Exactly solvable pieces for the spin-5/2 Heisenberg model on a six-coordinated cubic net, J = (1, 3/4)

Spins 5/2 sit on an infinite six-coordinated cubic net. Its 3D cell has six sites (A1 to A6), and A6(−1,0,−1) is A6 shifted by (−1,0,−1) cells. Each cell's 18 bonds form two symmetry classes:
class 1, J₁ = 1: A1–A6, A1–A6(−1,0,−1), A2–A5, A2–A5(0,−1,−1), A3–A4, A3–A4(−1,−1,0) (making chains)
class 2, J₂ = 3/4: A1–A2, A1–A3, A1–A4, A1–A5(0,0,−1), A2–A3, A2–A4(0,−1,0), A2–A6, A3–A5, A3–A6(−1,0,0), A4–A5(0,0,−1), A4–A6(0,1,0), A5–A6(−1,0,0) (making a connected net)
H = Σ J Sᵢ·Sⱼ counts each bond once, with ħ = 1. Bound the ground-state energy per site, e.

Decimal bounds are rounded outwards (lower ones down, upper ones up). Gaps and percentages come from the printed numbers.

Let cₖ be the mean of ⟨S·S⟩ over class k. The classes have 1 and 2 bonds per site, so e = c₁ + (3/2)c₂. An operator inequality on a small piece, averaged over its symmetry copies, constrains c₁ and c₂ in any state. Minimizing e under such constraints gives a lower bound. A piece's sites are numbered as listed, and a sum of spins shares its letter with its quantum number.

Single bonds allow −35/4 ≤ c₁, c₂ ≤ 25/4, so e ≥ −175/8, with the optimum c = (−35/4, −35/4).

Stars.
(a) On the four-arm star {A1, A2, A3, A6, A6(−1,0,−1)}, K = S₂+S₃+S₄+S₅ and T = S₁+K give S₁·K = (1/2)T(T+1) − (1/2)K(K+1) − 35/8, with minimum −55/2 at (K, T) = (10, 15/2) (next −25 at (9, 13/2), then −45/2 at (8, 11/2)). Its bonds 1–4, 1–5 (class 1) and 1–2, 1–3 (class 2) give 2c₁ + 2c₂ ≥ −55/2, which the last optimum's −35 violates.
(b) On the six-arm star {A1, A2, A3, A4, A6, A5(0,0,−1), A6(−1,0,−1)}, K = S₂+…+S₇ and T = S₁+K give S₁·K = (1/2)T(T+1) − (1/2)K(K+1) − 35/8, with minimum −40 at (K, T) = (15, 25/2) (next −75/2 at (14, 23/2), then −35 at (13, 21/2)). Its bonds 1–5, 1–7 (class 1) and 1–2, 1–3, 1–4, 1–6 (class 2) give 2c₁ + 4c₂ ≥ −40, which the last optimum's −105/2 violates.
By (a) and (b), e = (1/4)(2c₁ + 2c₂) + (1/4)(2c₁ + 4c₂) ≥ −55/8 − 10 = −135/8, now at c = (−15/2, −25/4).

Simplices.
(c) On the triangle {A1, A2, A6}, T = S₁+S₂+S₃ gives S₁·S₂ + S₁·S₃ + S₂·S₃ = (1/2)T(T+1) − 105/8, with minimum −51/4 at T = 1/2 (next −45/4 at 3/2, then −35/4 at 5/2). Its bonds 1–3 (class 1) and 1–2, 2–3 (class 2) give c₁ + 2c₂ ≥ −51/4, which the last optimum's −20 violates.
The new optimum also rests on a piece of an earlier kind.
(d) On the two-arm star {A1, A6, A6(−1,0,−1)}, K = S₂+S₃ and T = S₁+K give S₁·K = (1/2)T(T+1) − (1/2)K(K+1) − 35/8, with minimum −15 at (K, T) = (5, 5/2) (next −25/2 at (4, 3/2), then −23/2 at (5, 7/2)). Its two bonds of class 1 give 2c₁ ≥ −15, which the last optimum's −15 just meets.
By (d) and (c), e = (1/8)(2c₁) + (3/4)(c₁ + 2c₂) ≥ −15/8 − 153/16 = −183/16, now at c = (−15/2, −21/8).

Complete multipartite pieces gain nothing, as c = (−15/2, −21/8) still satisfies the one inequality kept for these pieces: c₁ + 3c₂ ≥ −30, from equal weights on the square {A1, A2, A3, A6} (opposite corners first).

Pieces with weighted inner bonds.
(e) On the 5-site piece {A1, A6, A6(−1,0,−1), A3, A4}, K = S₄+S₅, L = S₂+S₃+K and T = S₁+L give 4S₁·L + 5S₄·S₅ = 2T(T+1) − 2L(L+1) + (5/2)K(K+1) − 245/4, with minimum −435/4 at (K, L, T) = (1, 6, 7/2) and (2, 7, 9/2) (next −415/4 at (0, 5, 5/2) and (3, 8, 11/2)). Its bonds 1–2, 1–3, 4–5 (class 1) and 1–4, 1–5 (class 2), counted with their weights, give 13c₁ + 8c₂ ≥ −435/4, which the last optimum's −237/2 violates.
(f) On the three-triangle windmill {A1, A2, A6, A5(0,0,−1), A6(−1,0,−1), A3, A4}, K = S₂+S₃, L = S₄+S₅, M = S₆+S₇, N = K+L+M and T = S₁+N give 8S₁·N + 10S₆·S₇ + 5S₄·S₅ + 5S₂·S₃ = 4T(T+1) − 4N(N+1) + 5M(M+1) + (5/2)L(L+1) + (5/2)K(K+1) − 210, with minimum −265 at (K, L, M, N, T) = (3, 3, 1, 7, 9/2), (3, 3, 2, 8, 11/2), (3, 4, 1, 8, 11/2), (3, 4, 2, 9, 13/2) and others (next −260). Its bonds 1–3, 1–5, 6–7 (class 1) and 1–2, 1–4, 1–6, 1–7, 2–3, 4–5 (class 2), counted with their weights, give 26c₁ + 42c₂ ≥ −265, which the last optimum's −1221/4 violates.
By (e) and (f), e = (3/338)(13c₁ + 8c₂) + (23/676)(26c₁ + 42c₂) ≥ −1305/1352 − 6095/676 = −13495/1352, now at c = (−4895/676, −95/52).

Trial states give upper bounds.
Point the spins in a plane, with A1 at 0°, A2 at 60°, A3 at 150°, A4 at 300°, A5 at 270°, A6 at 210°, and turn them by 180°, 180° and 180° per cell along the three axes. Then c₁ = (25/4)cos 150° and c₂ = (25/16)cos 60° + (25/16)cos 90° + (25/16)cos 120° + (25/16)cos 150°, so e ≤ −7.4424.
Put A4, A5 and A6 down and A1, A2 and A3 up in every cell. Then 6 of 6 and 6 of 12 bonds are antiparallel, so c = (−25/4, 0) and e ≤ −25/4 = −6.25.
On each antiparallel bond, with i up and j down, now apply exp(−2iθ SˣᵢSʸⱼ), and write s = sin θ, u = cos θ. These gates commute, and a partner of spin S shortens a site's mean spin by u^(2S). Summing 2S over a site's partners gives m = 20. With g = uᵐ⁻¹, a gated bond's ⟨S·S⟩ is multiplied by gᵢgⱼ + s(gᵢ + gⱼ), and any other's by u^(2S) for each partner that its ends don't share:
  c₁ = −(25/4)u³⁸ − (25/2)su¹⁹
  c₂ = (25/16)u²⁰ + (25/16)u³⁰ − (25/8)u³⁸ − (25/4)su¹⁹
At s = 0.07, c ≈ (−6.52819, −0.32498) and e ≤ −7.0156.

Each row keeps the pieces above it, except in the last column. Gaps run from the exact fractions above to the −7.4424 of the coplanar state, relative to its magnitude.
pieces added | inequalities kept for these pieces (the strongest for each left side) | e ≥ | gap | e ≥ from these and single bonds
single bonds | 4 | −21.8750 | 194% | −21.8750
stars | 6 | −16.8750 | 127% | −16.8750
simplices | 2 | −11.4375 | 54% | −11.7500
complete multipartite pieces | 1 | −11.4375 | 54% | −19.3750
pieces with weighted inner bonds | 212 | −9.9816 | 34% | −9.9816
The last column also rests on:
  for simplices, e = (1/4)c₁ + (3/4)(c₁ + 2c₂) ≥ −35/16 − 153/16 = −47/4
  for complete multipartite pieces, e = (1/2)c₁ + (1/2)(c₁ + 3c₂) ≥ −35/8 − 15 = −155/8
Of the inequalities kept in all rows together, 214 aren't printed above, as no bound in the table needs them.

So −9.9816 ≤ e ≤ −7.4424. The coplanar state, with c ≈ (−5.41266, −1.35316), leaves slack 27.5601 in (e) and 67.4381 in (f). Multiplied by 3/338 and 23/676, that is 10% and 90% of the gap of 2.5392. With e ≤ −7.4424, single bonds and the lettered inequalities force −7.500 ≤ c₁ ≤ 5.683; c₂ ≤ 0.039.

Varying J₂ alone also uses:
  34c₂ ≥ −265/2, from weights 6 (1–2, 1–3, 1–4, 1–5) and 5 (2–3, 4–5) on the bow tie {A1, A2, A3, A4, A5(0,0,−1)}
  17c₁ + 34c₂ ≥ −765/4, from weights 6 (1–2, 1–3, 1–4, 1–5, 1–6, 1–7) and 5 (2–3, 4–5, 6–7) on the three-triangle windmill {A1, A2, A6, A3, A4, A5(0,0,−1), A6(−1,0,−1)}
The bound is then a broken line:
J₂ | optimal c | e ≥
0 to 4/13 | (−15/2, −45/32) | −15/2 − (45/16)J₂
4/13 to 21/26 | (−4895/676, −95/52) | −4895/676 − (95/26)J₂
21/26 to 1 | (−23/4, −11/4) | −23/4 − (11/2)J₂
1 to 2 | (−235/68, −265/68) | −235/68 − (265/34)J₂